Casimir inequalities for a spin-½ Heisenberg strip with four sites, one triangle and one pendant spin per cell

Each cell n ∈ ℤ has spins aₙ, bₙ, cₙ and dₙ of length ½ (ħ = 1), and

H = Σₙ [aₙ·bₙ + 2 (aₙ·cₙ + bₙ·cₙ + cₙ·dₙ + cₙ·cₙ₊₁)].

Bound the ground-state energy per cell, e, in exact rationals by adding angular momenta.

Bounds and percentage ranges are rounded outwards (lower ends down, upper ends up). The gap and percentages come from the printed bounds.

Averaged over n, let x = ⟨aₙ·bₙ⟩, y = ⟨aₙ·cₙ + bₙ·cₙ⟩/2, z = ⟨cₙ·dₙ⟩ and u = ⟨cₙ·cₙ₊₁⟩, so that e = x + 4y + 2z + 2u. A block here is two groups of spins, with one coupling inside each and one between them. The pairs in a group of total length A add up to [A(A + 1) − Σs(s + 1)]/2, and groups of lengths A ≥ B have a scalar product in [−B(A + 1), AB]. A block's lowest level, averaged over its images under the lattice's symmetries, is a linear inequality on the means, and a linear program combines these.

Single bonds give x ≥ −3/4, y ≥ −3/4, z ≥ −3/4 and u ≥ −3/4, so e ≥ −3/4 − 3 − 3/2 − 3/2 = −27/4 = −6.75.

Blocks of three spins:
- (a₁ + b₁ + c₁)² ≥ 3/4 (spin ½ or more) puts its three pairs' sum at or above (3/4 − 3×3/4)/2, so x + 2y ≥ −3/4 (the last optimum had −9/4).
- c₁·(a₁ + b₁) ≥ −½×(1 + 1), so y ≥ −1/2 (was −3/4).
- c₁·(d₁ + c₂) ≥ −½×(1 + 1), so z + u ≥ −1 (was −3/2).
Then e = (x + 2y) + 2y + 2(z + u) ≥ −3/4 − 1 − 2 = −15/4 = −3.75. An optimal point is x = 1/4, y = −1/2, z = −1/2, u = −1/2.

Blocks of four spins:
- c₁·(a₁ + b₁ + d₁) ≥ −½×(3/2 + 1), so 2y + z ≥ −5/4 (was −3/2).
- c₂·(c₁ + d₂ + c₃) ≥ −½×(3/2 + 1), so z + 2u ≥ −5/4 (was −3/2).
Then e = (x + 2y) + (2y + z) + (z + 2u) ≥ −3/4 − 5/4 − 5/4 = −13/4 = −3.25. An optimal point is x = −1/4, y = −1/4, z = −3/4, u = −1/4. Such blocks of five or six gain nothing in x, y, z and u alone.

Bring in the uncoupled p = ⟨aₙ·dₙ + bₙ·dₙ⟩/2, which must cancel in the end:
- With a₁ + b₁ + d₁ of length ½ or 3/2, 3 c₁·(a₁ + b₁ + d₁) + a₁·b₁ + a₁·d₁ + b₁·d₁ is at least −9/4 − 3/4 = −3 or −15/4 + 3/4 = −3, so x + 6y + 3z + 2p ≥ −3.
- With a₁ + b₁ of length 0 or 1, −2 d₁·(a₁ + b₁) + a₁·b₁ is at least 0 − 3/4 = −3/4 or −1 + 1/4 = −3/4, so x − 4p ≥ −3/4.
- c₂·(c₁ + a₂ + d₂ + c₃) ≥ −½×(2 + 1), so y + z + 2u ≥ −3/2.
Then e = (1/2)(x + 2y) + (1/3)(x + 6y + 3z + 2p) + (1/6)(x − 4p) + (y + z + 2u) ≥ −3/8 − 1 − 1/8 − 3/2 = −3. An optimal point is x = −1/4, y = −1/4, z = −1/2, u = −3/8, p = 1/8.

Bring in the uncoupled q = ⟨aₙ·cₙ₊₁ + bₙ·cₙ₊₁ + cₙ·aₙ₊₁ + cₙ·bₙ₊₁⟩/4 and r = ⟨cₙ·dₙ₊₁ + dₙ·cₙ₊₁⟩/2, which must cancel in the end:
- With c₁ + a₂ + b₂ + d₂ of length 0, 1 or 2, 4 c₂·(c₁ + a₂ + b₂ + d₂) + c₁·a₂ + c₁·b₂ + c₁·d₂ + a₂·b₂ + a₂·d₂ + b₂·d₂ is at least 0 − 3/2 = −3/2, −4 − 1/2 = −9/2 or −6 + 3/2 = −9/2, so x + 8y + 4z + 4u + 2p + 2q + r ≥ −9/2.
- With a₂ + b₂ of length 0 or 1, −2 c₁·(a₂ + b₂) + a₂·b₂ is at least 0 − 3/4 = −3/4 or −1 + 1/4 = −3/4, so x − 4q ≥ −3/4.
- d₁·c₂ ≤ ½×½, so r ≤ 1/4.
Then e = (1/2)(x + 8y + 4z + 4u + 2p + 2q + r) + (1/4)(x − 4p) + (1/4)(x − 4q) − (1/2)r ≥ −9/4 − 3/16 − 3/16 − 1/8 = −11/4 = −2.75. An optimal point is x = −3/4, y = 0, z = −3/4, u = −1/4, p = 0, q = 0, r = 1/4.

All two-group blocks of up to six among nine consecutive spins (ordered a₁, b₁, c₁, d₁, a₂, …), with 18 unknowns, stay at −11/4. The uncoupled p, q and r were picked with hindsight, by trying subsets of the means in this program's certificate.

From above, take products of blocks in which two groups at full length are coupled to their least total spin. The projection theorem gives the moments, and a bond between blocks has their product. Periods of 1 and 2 cells were searched.
- Single spins, repeated every two cells: point a₁, b₁, d₁, c₂ up and c₁, a₂, b₂, d₂ down. Then x = 1/4, y = −1/4, z = −1/4 and u = −1/4, so e ≤ −7/4 = −1.75.
- Pairs, repeated every cell: couple a₁ with b₁ to a singlet, so that ⟨a₁·b₁⟩ = −3/4; likewise c₁ with d₁. Then x = −3/4, y = 0, z = −3/4 and u = 0, so e ≤ −9/4 = −2.25.
- Up to five spins, repeated every two cells: couple a₁ + b₁ + d₁ (spin 3/2) with c₁ to total spin 1, pointing up, so that, for example, ⟨a₁·c₁⟩ = −5/12, ⟨aᶻ₁⟩ = 5/12 and ⟨cᶻ₁⟩ = −1/4; likewise a₂ + b₂ + d₂ with c₂, pointing down. Then x = 1/4, y = −5/12, z = −5/12 and u = −1/16, so e ≤ −19/8 = −2.375.

Numerically, locally translation-invariant density matrices on 11 spins certify e ≥ −2.602 (1 s for the best cluster tried), and a matrix-product state of bond dimension 32 certifies e ≤ −2.558 (2 s). The gap between the rational bounds −11/4 and −19/8 is 0.375, about 15% of |e| ≈ 2.558. By the numerical bounds, the rational lower bound's own error is 39 to 52% of that gap.

The matrix-product state has x = 0.250, y = −0.395, z = −0.395, u = −0.219, p = 0.250, q = 0.198 and r = 0.198 (uncertified). Its excess over −11/4 is the sum of each inequality's slack times its multiplier:

inequality | slack | multiplier | product
x + 8y + 4z + 4u + 2p + 2q + r ≥ −9/2 | 0.228 | 1/2 | 0.114
x − 4p ≥ −3/4 | 0.000 | 1/4 | 0.000
x − 4q ≥ −3/4 | 0.208 | 1/4 | 0.052
r ≤ 1/4 | 0.052 | 1/2 | 0.026

These products, from the rounded means, add up to 0.192.

With coupling J on the y, z and u bonds, e = x + 2Jy + Jz + Ju. Leaving out the uncoupled pairs, the inequalities above give:

J | optimal x, y, z, u | e ≥
0 to 1 | −3/4, 0, −3/4, −1/4 | −3/4 − J
1 to 4 | −1/4, −1/4, −3/4, −1/4 | −1/4 − (3/2)J